Ground-state energy in 5 dimensions of jellium with the Riesz repulsion 1/r²

Identical classical particles lie in 5 dimensions at mean density 1, with the pair energy v(r) = 1/r². A uniform neutralizing background removes the k = 0 Fourier component. Bound e₀, the infimum of the energy per particle e over all periodic configurations, with any cell and any number of particles in it.

Bounds are rounded outwards (lower ones down, upper ones up). Gaps come from the printed bounds, and shares of the slack are rounded so that they add up.

The potential is a mixture of Gaussians, v = ∫ exp(−τr²) dμ with dμ = dτ. Each is positive and has a positive transform, so it contributes at least the larger of 0 and [(π/τ)^(5/2) − 1]/2, before the background is subtracted. So split v at τ = π into the narrow part s = exp(−πr²)/r² and the wide part w, with ŵ(k) = ∫₀^π (π/τ)^(5/2) exp(−π²k²/τ) dμ. Poisson summation gives
e = b + ½ Σ n s(r) + ½ Σ m ŵ(k),
where n is the mean number of partners at distance r, m ≥ 0 is the Bragg intensity at |k| > 0 (1 for each reciprocal vector of a lattice), and transforms use exp(−2πik·x). Both sums are nonnegative, as in Onsager's argument, so e₀ ≥ b = [−ŝ(0) − w(0)]/2 ≈ (−2.0944 − 3.14159)/2, which rounds down to −2.61800.

The lowest six of 8 crystals, with both sums taken over all shells and their tails bounded:
crystal | first two r (n) | ½ Σ n s | first two k (m) | ½ Σ m ŵ | e, at most
D₅* | 1.149 (10), 1.284 (32) | 0.1165 | 1.231 (40), 1.741 (90) | 0.1249 | −2.3766
D₅ | 1.231 (40), 1.741 (90) | 0.11393 | 1.149 (10), 1.284 (32) | 0.12802 | −2.3760
A₅⁺² | 1.176 (20), 1.358 (30) | 0.11901 | 1.202 (30), 1.473 (30) | 0.12990 | −2.3690
A₅⁺³ | 1.202 (30), 1.473 (30) | 0.1183 | 1.176 (20), 1.358 (30) | 0.1309 | −2.3688
A₅* | 1.092 (12), 1.381 (30) | 0.1446 | 1.182 (30), 1.672 (90) | 0.1494 | −2.3240
A₅ | 1.182 (30), 1.672 (90) | 0.1355 | 1.092 (12), 1.381 (30) | 0.1608 | −2.3217

The sums can't both be small. For any radial Schwartz function g, Σ n g(r) − Σ m ĝ(k) = ĝ(0) − g(0), so g ≤ s and ĝ ≥ −ŵ give Cohn and Kumar's bound e₀ ≥ b + [ĝ(0) − g(0)]/2. One shell, the same in r and k, satisfies this identity for every cubic in x = πr² times e⁻ˣ if 8x² − 54x + 63 = 0 and n = m = eˣ/((4/5)x − 1). The larger root is x = 5.250, so r = 1.2927 and n = 59.55. A cubic can thus gain at most (59.55/2)(0.003140 + 0.003416), which rounds up to 0.196. With x = πr² and y = πk², the transform takes x, x², x³ times e⁻ˣ to 2.5 − y, 8.75 − 7y + y², 39.375 − 47.25y + 13.5y² − y³ times e⁻ʸ. So
g = (−0.233 + 0.03159x + 0.1027x² − 0.01501x³) e⁻ˣ has
ĝ = (0.15358125 − 0.0412675y − 0.099935y² + 0.01501y³) e⁻ʸ.
Interval arithmetic proves both inequalities for this pair, which gains 0.193290625: e₀ ≥ −2.425.

Optimized polynomials, verified in the same way. Gaps are relative to the correlation energy, 2.377, by which the upper bound undercuts the 0 of uncorrelated particles. The shells (uncertified) are the first with a weight over 0.001 in the relaxed optimum, the cheapest n, m ≥ 0 that obey Poisson's formula to that degree. No configuration need have them.
degree | r (n) | k (m) | lower bound | gap | seconds
3 | 1.293 (59.6) | 1.293 (59.6) | −2.4228 | 1.9% | 0.1
7 | 1.265 (49.9), 1.967 (270) | 1.265 (49.9), 1.967 (270) | −2.4044 | 1.2% | 0.1
11 | 1.262 (48.9), 1.929 (217) | 1.262 (48.9), 1.929 (217) | −2.4023 | 1.1% | 0.1
19 | 1.261 (48.6), 1.915 (199) | 1.261 (48.6), 1.915 (199) | −2.4017 | 1.1% | 0.1
31 | 1.261 (48.6), 1.915 (198) | 1.261 (48.6), 1.915 (198) | −2.4017 | 1.1% | 0.3
So −2.4017 ≤ e₀ ≤ −2.3766.

On the D₅* crystal, the slack n (s − g)/2 or m (ŵ + ĝ)/2 of the last g is shared as 40.3% at r = 1.149, 2.3% at r = 1.284, 27.0% at r = 1.625, 7.2% at k = 1.231, 17.1% at k = 1.741, 2.8% at k = 2.132 and 3.3% farther out.

With the g of degree 31, Σ n (s − g) is at most twice the gap of 0.0251 in any configuration at least as good as the best crystal here. For r ≤ 1, s − g ≥ 0.023, so a particle averages at most 2.2 partners there, where an ideal gas has 5.3.